The magnetization curve of a spin-(1, ½, ½) Heisenberg strip with three sites, one triangle and one pentagon per cell

Each cell n ∈ ℤ has spins aₙ, bₙ and cₙ of lengths 1, ½ and ½ (ħ = 1), and

H = H₀ − h Sᶻ_total, with H₀ = Σₙ [0.5 aₙ·bₙ + aₙ·aₙ₊₁ + aₙ·bₙ₊₁ + bₙ·cₙ + cₙ·aₙ₊₂].

Bound M, the ground state's Sᶻ per cell, for h ≥ 0.

Bounds on energies, M and h are rounded outwards (lower ones down, upper ones up). Widths come from the printed bounds.

Let e(h) be the ground-state energy per cell. At h = 4, the translates of

K = −0.4 a₂·b₂ + 0.9 a₃·b₃ + a₂·a₃ + a₂·b₃ + b₂·c₂ + c₁·a₃ − 1.7 aᶻ₂ − 2.3 aᶻ₃ − 2.35 bᶻ₂ − 1.65 bᶻ₃ − 3.35 cᶻ₁ − 0.65 cᶻ₂

add up to H. The lowest sectors of K begin at −5.953 for total Sᶻ = 1 (30 states), −6.209 for 2 (17), −6.227 for 3 (6) and −5.5 for 4 (1). So e(4) ≥ −6.227.

Below, L ≤ e comes in the same way from clusters of up to ten spins, with optimized weights. These are separate certificates, which are not printed, and L(4) = −6.02 improves on the bound from K. A matrix-product state with ⟨H₀⟩ ≤ ε and magnetization m (both rounded safely) gives e ≤ U = ε − hm, rounded up. Reversing all spins shows that M ≥ 0 for h > 0. A ground state at h is a trial state at h′, so (h′ − h)M ≤ U(h) − L(h′), and the best h′ on each side gives the last column. A cluster certificate proves M = 2 for h > 5.436.

h | ε | m | U | L | proved M
0 | −2.7071 | 0 | −2.7071 | −2.906 | within ±0.38
0.5 | −2.662 | 0.1714 | −2.7477 | −2.949 | 0 to 0.57
1 | −2.4958 | 0.3908 | −2.8866 | −3.078 | 0 to 0.79
1.5 | −2.1864 | 0.638 | −3.1434 | −3.313 | 0.19 to 1.01
2 | −1.784 | 0.8688 | −3.5216 | −3.672 | 0.44 to 1.19
2.5 | −1.365 | 1.0559 | −4.0047 | −4.148 | 0.69 to 1.35
3 | −0.9394 | 1.2109 | −4.5721 | −4.706 | 0.90 to 1.45
3.5 | −0.4697 | 1.3555 | −5.2139 | −5.35 | 1.06 to 1.60
4 | 0.0671 | 1.4987 | −5.9277 | −6.02 | 1.22 to 1.72
4.5 | 0.6533 | 1.6367 | −6.7118 | −6.811 | 1.38 to 1.79
5 | 1.303 | 1.7733 | −7.5635 | −7.644 | 1.54 to 1.88
5.5 | 2.5 | 2 | −8.5 | −8.5 | 2

The trial magnetization rises at every step of this grid until it saturates.

At h = 2.5, the rows 1.5 and 4 give (−3.313 + 4.0047)/1 ≤ M ≤ (−4.0047 + 6.02)/1.5. That interval depends on the cluster (a run of sites in the order a₁, b₁, c₁, a₂, …) as follows. The row c₁…b₃ beats the −6.227 of K on the same cluster, because K has simple weights in place of the optimal ones.

best of up to three clusters of each length, by the sum of both L | L(1.5) | L(4) | M(2.5) | width, as a part of saturation | time
c₁…b₃ | −3.837 | −6.226 | 0.16 to 1.49 | 67% | 0.08 s
a₁…a₃ | −3.639 | −6.059 | 0.36 to 1.37 | 51% | 0.4 s
a₁…b₃ | −3.528 | −6.039 | 0.47 to 1.36 | 45% | 0.6 s
c₁…b₄ | −3.374 | −6.023 | 0.63 to 1.35 | 36% | 1 s
first table (up to 10 spins) | −3.313 | −6.02 | 0.69 to 1.35 | 33% | 2 s

The rounded table can't prove an exactly flat plateau, but it limits how wide one can be. A state of magnetization M has ⟨H₀⟩ ≥ L + hM for every row of the first table. To be a ground state it must lie at or below every trial energy, which is possible only between the fields listed here for chosen values of M.

M | ⟨H₀⟩ ≥ | lowest h | highest h
0 | −2.906 | 0 | (−2.4958 + 2.906)/0.3908 ≤ 1.05
1 | −1.648 | (−1.648 + 2.1864)/(1 − 0.638) ≥ 1.48 | (−0.4697 + 1.648)/(1.3555 − 1) ≤ 3.32